Moment hierarchy for the mixed-spin (5/2, 1/2) Heisenberg model on the two-sublattice lonsdaleite lattice, J = (1, 1)

Spins 5/2 (A sites) and 1/2 (B sites) sit on the infinite lonsdaleite lattice (hexagonal diamond). Its 3D cell has four sites (A1, A2, B1, B2), and B1(−1,0,0) is B1 shifted by (−1,0,0) cells. Each cell's eight bonds form two symmetry classes:
class 1, J₁ = 1: A1–B1, A1–B1(−1,0,0), A1–B1(0,1,0), A2–B2, A2–B2(1,0,0), A2–B2(0,−1,0) (making sheets)
class 2, J₂ = 1: A1–B2, A2–B1(0,0,1) (making dimers)
H = Σ J Sᵢ·Sⱼ counts each bond once, with ħ = 1. Bound the ground-state energy per site, e.

Bounds and proved ranges are rounded outwards (lower ends down, upper ends up). Gaps and percentages come from the printed numbers.

Let c₁, c₂ be the means of ⟨S·S⟩ over each class. Then e = 1.5 c₁ + 0.5 c₂. Squares give a first bound. Their four-spin terms cancel by S×S = iS, and an unbonded pair is given its extreme S·S.
Let S be B1's spin, and L₁ the sum over A1, A1(1,0,0), A1(0,−1,0) and L₂ the spin of A2(0,0,−1). For U = −11S − 0.5 L₁ − 0.5 L₂ + iS×(L₁ + L₂) and V = 5.5 + S·(L₁ + L₂),
  0 ≤ U†·U + V² = 121 + 42S·L₁ + 42S·L₂ + L₁² + 2L₁·L₂ + L₂².
On average S·L₁ = 3c₁, S·L₂ = c₂, L₁² ≤ 63.75, L₁·L₂ ≤ 18.75 and L₂² = 8.75, so 126c₁ + 42c₂ ≥ −231.
Multiplying by 1/84 gives e ≥ −2.7500.

Any state bounds e from above. These repeat a unit along the given cell vectors, perhaps with commuting or disjoint gates on top, so that interval arithmetic can evaluate them on the infinite lattice.
optimized unit | repeated by | e ≤
four unentangled spins | (1,0,0) (0,1,0) (0,0,1) | −2.5 + 10⁻⁶
four spins with 8 commuting gates exp(−iθSᶻSᶻ), one a bond, in local axes | (1,0,0) (0,1,0) (0,0,1) | −2.7169
two 6-site clusters | (1,3,0) (1,0,0) (0,0,1) | −2.6127
two 6-site clusters joined by one 3-site and four 2-site gates | (1,3,0) (1,0,0) (0,0,1) | −2.6689

The matrix ⟨P†Q⟩ over any list of operators is positive semidefinite in every state. A ground state averaged over symmetries keeps its energy, so entries can be equated under translations and 12 point operations, and many vanish or coincide by spin symmetries and time reversal. Optimizing over the remaining entries, or moments, is a semidefinite program, whose dual certificate is verified in interval arithmetic. Lists are centred on A1 and B1, with 1 included, and reach is the sum of an operator's sites' distances from the centre, in bonds. For example, with A1, B1, B2 as sites 0 to 2, the matrix's real part, summed over components, includes
P \ Q | S₀ | S₁ | S₂ | iS₀×S₁ | iS₀×S₂
S₀ | 35/4 | c₁ | c₂ | −c₁ | −c₂
S₁ | c₁ | 3/4 | ⟨S₁·S₂⟩ | c₁ | 0
S₂ | c₂ | ⟨S₁·S₂⟩ | 3/4 | 0 | c₂
iS₀×S₁ | −c₁ | c₁ | 0 | 35/8 − (1/2)c₁ | (35/4)⟨S₁·S₂⟩ − Re⟨(S₀·S₁)(S₀·S₂)⟩
iS₀×S₂ | −c₂ | 0 | c₂ | (35/4)⟨S₁·S₂⟩ − Re⟨(S₀·S₁)(S₀·S₂)⟩ | 35/8 − (1/2)c₂

rung | operators added (how many at each centre) | moments | e ≥ | relative gap to −2.7169 | uncertified c₁, c₂ | seconds
1 | Sᵢ to reach 1 (5+5) | 6 | −5.1235 | 89% | −2.56, −2.56 | <0.1
2 | Sᵢ to reach 4 (86+86) | 125 | −5.1235 | 89% | −2.56, −2.56 | 0.1
3 | Sᵢ·Sⱼ on bonds to reach 5 (52+52) | 234 | −3.0857 | 14% | −1.54, −1.54 | 0.3
4 | Sᵢ×Sⱼ on bonds to reach 5 (52+52) | 448 | −2.8562 | 5.1% | −1.43, −1.43 | 0.8
5 | rank-2 SᵢSⱼ on bonds to reach 5 (52+52) | 448 | −2.8562 | 5.1% | −1.43, −1.43 | 0.9
6 | products of spins two steps apart to reach 2 (54+54) | 1012 | −2.7306 | 0.50% | −1.37, −1.37 | 2
7 | three-spin products to reach 2 (24+24) | 1360 | −2.7293 | 0.46% | −1.36, −1.36 | 3
8 | Sᵢ to reach 5 (153+153); Sᵢ×Sⱼ on bonds to reach 7 (116+116); three-spin products to reach 5 (120+120) | 4258 | −2.7277 | 0.40% | −1.36, −1.36 | 47
Rank 2 is the symmetric traceless part of the tensor product, and pairs two steps apart get all three products. Three-spin products live on connected triples, as Sᵢ(Sⱼ·Sₖ) and Sᵢ·(Sⱼ×Sₖ). The levels of a three-arm star require 3c₁ ≥ −4.25, but rungs 1, 2, 3, 4 and 5 have −7.68, −7.68, −4.62, −4.29 and −4.29. Rung 6 has −4.11.

Starting from rung 7's −2.7293, each group of operators is either dropped or extended by one shell, and the extensions' gains were used to choose rung 8:
operators | e ≥ if dropped | next reach (how many) | moments | e ≥ if extended
Sᵢ | −2.7386 | 5 (153+153) | 1893 | −2.7292
Sᵢ·Sⱼ on bonds | −2.7313 | 7 (116+116) | 1725 | −2.7293
Sᵢ×Sⱼ on bonds | −2.7460 | 7 (116+116) | 2078 | −2.7291
rank-2 SᵢSⱼ on bonds | −2.7293 | 7 (116+116) | 2443 | −2.7293
products of spins two steps apart | −2.7338 | 4 (234+234) | 3118 | −2.7288
three-spin products | −2.7306 | 3 (72+72) | 1766 | −2.7281
Dropping Sᵢ×Sⱼ on bonds costs most, 0.0167 or 135% of that rung's gap. Of the extensions that were run, that of three-spin products gains most, 0.0012 or 9.7% of that rung's gap. Adding Sᵢ·Sⱼ on bonds gained 2.0378 at first, but only 0.002 of that is lost by dropping them now.

Rung 8 raises the −2.7500 worked out above to −2.7277, with a separate certificate that isn't printed. So −2.7277 ≤ e ≤ −2.7169, which is 0.2169 to 0.2277 below the unentangled state's −2.5. Quantum Monte Carlo on 1024 sites at temperature 1/20 gives an uncertified −2.7246 ± 0.0005. Minimizing and maximizing a mean under rung 7 and e ≤ −2.7169 bounds it too.
symmetry-averaged mean | rung 8, uncertified | best trial state | proved range
c₁ | −1.364 | −1.358 | −1.391 to −1.325
c₂ | −1.364 | −1.358 | −1.457 to −1.261 (valid, but the solve stopped short)
S·S on A1–A2 (2 steps) | 6.116 | not run | 5.937 to 6.189
S·S on A1–A1(1,0,0) (2 steps) | 6.116 | not run | 5.979 to 6.191
S·S on A1–B2(0,0,−1) (3 steps) | −1.143 | not run | −1.276 to −1.002
S·S on A1–B2(1,0,0) (3 steps) | −1.140 | not run | −1.216 to −1.057
S·S on A1–A2(1,1,0) (4 steps) | 6.088 | not run | not run

At other values of J₂, rung 7 and a state with commuting gates, its repeating unit and angles chosen afresh for each row, give these bounds, beside the rung's uncertified means:
J₂ | e ≥ | e ≤ | relative gap | c₁ | c₂ | S·S on A1–A2
0.25 | −2.2501 | −2.2379 | 0.55% | −1.40 | −1.17 | 6.05
0.5 | −2.4017 | −2.3901 | 0.49% | −1.39 | −1.25 | 6.09
0.75 | −2.5619 | −2.5501 | 0.46% | −1.38 | −1.31 | 6.11
1.25 | −2.9027 | −2.8895 | 0.46% | −1.35 | −1.41 | 6.13
1.5 | −3.0813 | −3.0670 | 0.47% | −1.33 | −1.45 | 6.13
2 | −3.4508 | −3.4346 | 0.47% | −1.30 | −1.51 | 6.11